The third electron miniband of a nonpolar GaN/AlGaN superlattice with five layers in 6.5 nm

At zero in-plane momentum, an electron's envelope u(z) has H = −(d/dz) p (d/dz) + V, with p = (38.1/m) meV nm² for a relative mass m. These model layers repeat without end:

layer | material | d (nm) | V (meV) | m
1 | Al0.5Ga0.5N | 0.5 | 850 | 0.26
2 | GaN | 2.5 | 0 | 0.2
3 | Al0.1Ga0.9N | 0.5 | 160 | 0.21
4 | Al0.5Ga0.5N | 1 | 850 | 0.26
5 | GaN | 2 | 0 | 0.2

Enclose miniband 3 for all Bloch vectors, in meV.

All bounds are rounded outwards (lower ones down, upper ones up). Widths, gaps and percentages come from the printed bounds.

A free (Neumann) cut lets u jump, so it can only lower the levels. A hard (Dirichlet) one forces u = 0, and can only raise them. Neither leaves any dependence on the Bloch vector. Cutting all five interfaces leaves boxes with levels V + p(jπ/d)², from j = 0 if free and j = 1 if hard. Here p ≈ 146.538, 190.50, 181.429, 146.538, 190.50 and pπ²/d² ≈ 5785.1, 300.83, 7162.5, 1446.3, 470.04. Rounded outwards, the free levels start 0, 0, 160, 300 and the hard ones 301, 471, 1204, 1881.

Cutting through the middles of layers 1 and 4 leaves two wells.

between layers | lowest free levels ≥ | lowest hard levels ≤
1 and 4 | 98.3, 398.8, 864.7 | 145.2, 571.6, 1253.2
4 and 1 | 146.8, 616.5 | 251.0, 1009.6

Sorted, these put miniband 3 in [398.8, 571.6] and miniband 4 above 616.5, which proves a gap between them.

Each level is certified by a count. A layer's solution with end values u and w gives ⟨H − E⟩ = a(u² + w²) − 2buw, where q = √(|E − V|/p), a = pq cot qd and b = pq/sin qd (hyperbolic if E < V). Adding these forms gives an exact Schur complement, a cyclic matrix in which neighbouring interfaces couple by −b (the last by +b if u is antiperiodic). So the levels below E number Σ ⌊qd/π⌋, over layers with E > V, plus that matrix's negative pivots (Wittrick–Williams).

By Floquet theory the bottom of miniband 3 is the third periodic level. At E = 450.1, with p and q unrounded in the later columns:

layer | E − V | q | qd | a | b
1 | −399.9 | 1.6520 | 0.826 | 356.880 | 262.226
2 | 450.1 | 1.5371 | 3.843 | 346.803 | −453.890
3 | 290.1 | 1.2645 | 0.632 | 313.168 | 388.209
4 | −399.9 | 1.6520 | 1.652 | 260.541 | 96.338
5 | 450.1 | 1.5371 | 3.074 | −4340.655 | 4350.520

From the interface before layer 1, the diagonal is −3983.775, 703.683, 659.971, 573.709, −4080.114 and the corner entry −4350.520. These rounded entries have pivots −3984, 721, 374, 171, 0.66, of the same signs as the exact ones, so the count is 1 + 1 = 2 and the bottom is above 450.1.

The top of miniband 3 is the third antiperiodic level. At E = 489.6:

layer | E − V | q | qd | a | b
1 | −360.4 | 1.5683 | 0.784 | 350.82 | 265.07
2 | 489.6 | 1.6031 | 4.008 | 259.60 | −400.83
3 | 329.6 | 1.3478 | 0.674 | 306.19 | 391.85
4 | −360.4 | 1.5683 | 1.568 | 250.68 | 100.14
5 | 489.6 | 1.6031 | 3.206 | 4713.62 | −4723.51

From the interface before layer 1, the diagonal is 5064.44, 610.42, 565.79, 556.87, 4964.30 and the corner entry −4723.51. These rounded entries have pivots 5064, 597, 296, 38.9, −3.0, of the same signs as the exact ones, so the count is 2 + 1 = 3 and the top is below 489.6.

Bisecting on the same count gives the levels for each choice of cut:

cut at | bottom ≥ | top ≤ | excess over the last row's width | time
every interface | 160 | 1204 | 2550% | –
every barrier | 398.8 | 571.6 | 339% | 0.3 s
middle of layer 1 only | 415 | 540 | 217% | 63 ms on average
middle of layer 2 only | 222 | 544 | 717% | –
middle of layer 3 only | 411 | 629 | 453% | –
middle of layer 4 only | 445.2 | 495.3 | 27% | –
middle of layer 5 only | 207 | 709 | 1174% | –
no cut | 450.15 | 489.54 | – | 64 ms

The free cut in layer 1 loses about 35 at the bottom. Adding γu² just after it and subtracting γu² just before it changes nothing in the uncut crystal, but makes the bound 439.73 at γ = 91, 450.14 at γ = 180 and 364.75 at γ = 360 meV nm. These γ are chosen from the uncut crystal's edge state, as about half, once and twice its p(du/dz)/u ≈ 182 there.

With no cut, the bottom is also at most 450.16 and the top at least 489.53, so the width lies in [39.37, 39.39]. Miniband 2 ends in [207.43, 207.44], so the gap below lies in [242.71, 242.73]. Miniband 4 starts in [714.88, 714.89], so the gap above lies in [225.34, 225.36].